The C–P π bond order in CP⁺ from energy bounds alone

CP⁺ has a bond of 1.55 Å, with z pointing from C to P. Ĥ is the Coulomb Hamiltonian of 8 electrons (12 more are frozen) in 8 orbitals: 5σ² 6σ² 2π⁴ of Hartree–Fock (RHF) in cc-pVTZ, and the 4 virtual combinations closest to the STO-3G space. Its rounded integrals define a finite-basis problem, not the continuum one. Energies are in mEh, with totals counted from E(RHF) = −378.033 Eh. The Fock levels are 5σ −1275 (55% on C), 6σ −857 (74% on P), 2π −709 (58% on C), 7σ −349 (74% on C), 3π −140 (58% on P) and 8σ 351 (56% on P). Percentages are uncertified weights of orbitals on atoms and, below, of vectors in excitations i → a of the RHF determinant (only the largest are listed).

ψ is the lowest of 492 ¹A₁ states (in C₂v), and A is the C–P π bond order, ½(u†v + v†u) summed over spin, for their atomic p_x orbitals u and v. Operators are projected on these states. Atomic orbitals are the valence STO-3G functions, projected on the active orbitals and Löwdin-orthogonalized. Enclose ⟨A⟩ in ψ from the concavity of the lowest energy of Ĥ + λA, using a sharp floor under the second level and these trial states, found anew at each λ in fixed orbitals: configuration interaction truncated by excitation rank. Bounds are rounded outwards. Widths are taken from the printed bounds; other table entries, intermediate steps and diagnostics use unrounded values.

As exceptions, the worked example's bounds on ⟨A⟩, its δ and each λ* come from the printed numbers. The Ritz bound U is rounded up, and Temple's L down.

The RHF value is 0.987. A's spectrum lies between A₋ = −1 and A₊ = 1. With ψ as a trial state, the lowest ¹A₁ level of Ĥ + λ(A − 0.99) obeys E₀(λ) ≤ E₀(0) + λ(⟨A⟩ − 0.99). So ⟨A⟩ is enclosed by a Ritz bound U ≥ E₀(0) and Temple's L = E − σ²/(β − E) ≤ E₀(±λ), where E and σ are a trial state's mean energy and spread. β is the second level (at λ = 0, 87% 2π² → 7σ²) rounded down, and is proved by an untimed Cholesky factorization after lifting the lowest state. λ is in mEh.

CISDTQ56 (485 functions) has U = −165.649. At λ = 50, L = −171.5976 − 9.3811²/(−97 + 171.5976) ≈ −172.778, so ⟨A⟩ ≥ 0.99 + (−172.778 + 165.649)/50 ≈ 0.847. At λ = −50, L = −160.9859 − 8.0651²/(−46 + 160.9859) ≈ −161.552, so ⟨A⟩ ≤ 0.99 + (−165.649 + 161.552)/50 ≈ 0.909.
λ | E | σ | β | L | ⟨A⟩
−200 | −151.337 | 6.86 | −40 | −151.760 | ≤ 0.921
−100 | −157.188 | 7.59 | −44 | −157.698 | ≤ 0.911
−50 | −160.986 | 8.07 | −46 | −161.552 | ≤ 0.909
−20 | −163.659 | 8.40 | −49 | −164.275 | ≤ 0.922
0 | −165.650 | 8.64 | −53 | −166.313 | –
20 | −167.841 | 8.92 | −69 | −168.645 | ≥ 0.840
50 | −171.598 | 9.38 | −97 | −172.778 | ≥ 0.847
100 | −179.826 | 10.4 | −145 | −182.908 | ≥ 0.817
200 | −245.291 | 5.83 | −205 | −246.133 | ≥ 0.587

Summed over excited states, the uncertified curvature −E₀″(0) is χ = 2×0.111²/330 (35% 6σ 2π → 7σ 3π) + 2×0.0996²/435 (52% 2π² → 3π²) + 2×0.110²/445 (58% 6σ 2π → 7σ 3π) + 2×0.140²/660 (26% 6σ² 2π → 7σ² 3π) + … ≈ 0.000500. If the uncertainty δ = U − L(0) = 0.664 and χ stayed constant, ±λ would give a width of 2δ/λ + χλ, which is least, 0.052, at λ* = √(1.328/0.000500) ≈ 52. Of the actual 0.062, rounding aside, about 56% comes from the errors of L, 42% from curvature and the rest from the error of U.

For each trial space, trying round λ in a range set by λ*, the excitation gap and A's spread, and with the width in units of 0.101, the distance from RHF's 0.987 to the uncertified true 0.886:
trial | dimension | ms each | δ | λ* | best λ tried | lower | upper | width
RHF | 1 | <0.1 | no bound, as E > β | – | – | – | – | –
CISD | 51 | 0.5 | 500 | 1400 | 50, −500 | A₋ | A₊ | 20
CISDT | 159 | 1 | 350 | 1200 | ±500 | A₋ | A₊ | 20
CISDTQ | 333 | 6 | 47 | 430 | 200, −500 | −0.1 | A₊ | 11
CISDTQ5 | 441 | 11 | 17 | 260 | 200, −500 | 0.46 | 0.96 | 5.0
CISDTQ56 | 485 | 14 | 0.66 | 52 | ±50 | 0.847 | 0.909 | 0.61

The RHF value, 0.9871, is first excluded by CISDTQ5, and CISDTQ56 proves that correlation in this space lowers ⟨A⟩ by 0.078 to 0.141. Of the uncertified shift, −0.101, changes of occupation (chiefly 5σ −0.025, 6σ −0.226, 2π −0.237, 7σ +0.235 and 3π +0.236) supply −0.117. The other 0.016 is off-diagonal, A_pq times the density matrix, with its largest term from 2π–3π (2×0.0800×0.0959 ≈ 0.015).

Varying C–P, with new orbitals but λ kept near its best value above, CISDTQ56 gives:
C–P | RHF value | β − U | δ | λ | lower | upper
1.30 Å | 0.97 | 165 | 0.19 | ±50 | 0.910 | 0.931
1.55 Å | 0.99 | 113 | 0.66 | ±50 | 0.847 | 0.909
1.80 Å | 1 | 33 | 3.1 | 20, −100 | 0.54 | 0.89
2.10 Å | 0.99 | 3 | 2.6 | 20, −50 | 0.09 | 0.83
2.50 Å | 0.98 | 4 | 2.6 | ±20 | 0.05 | 0.69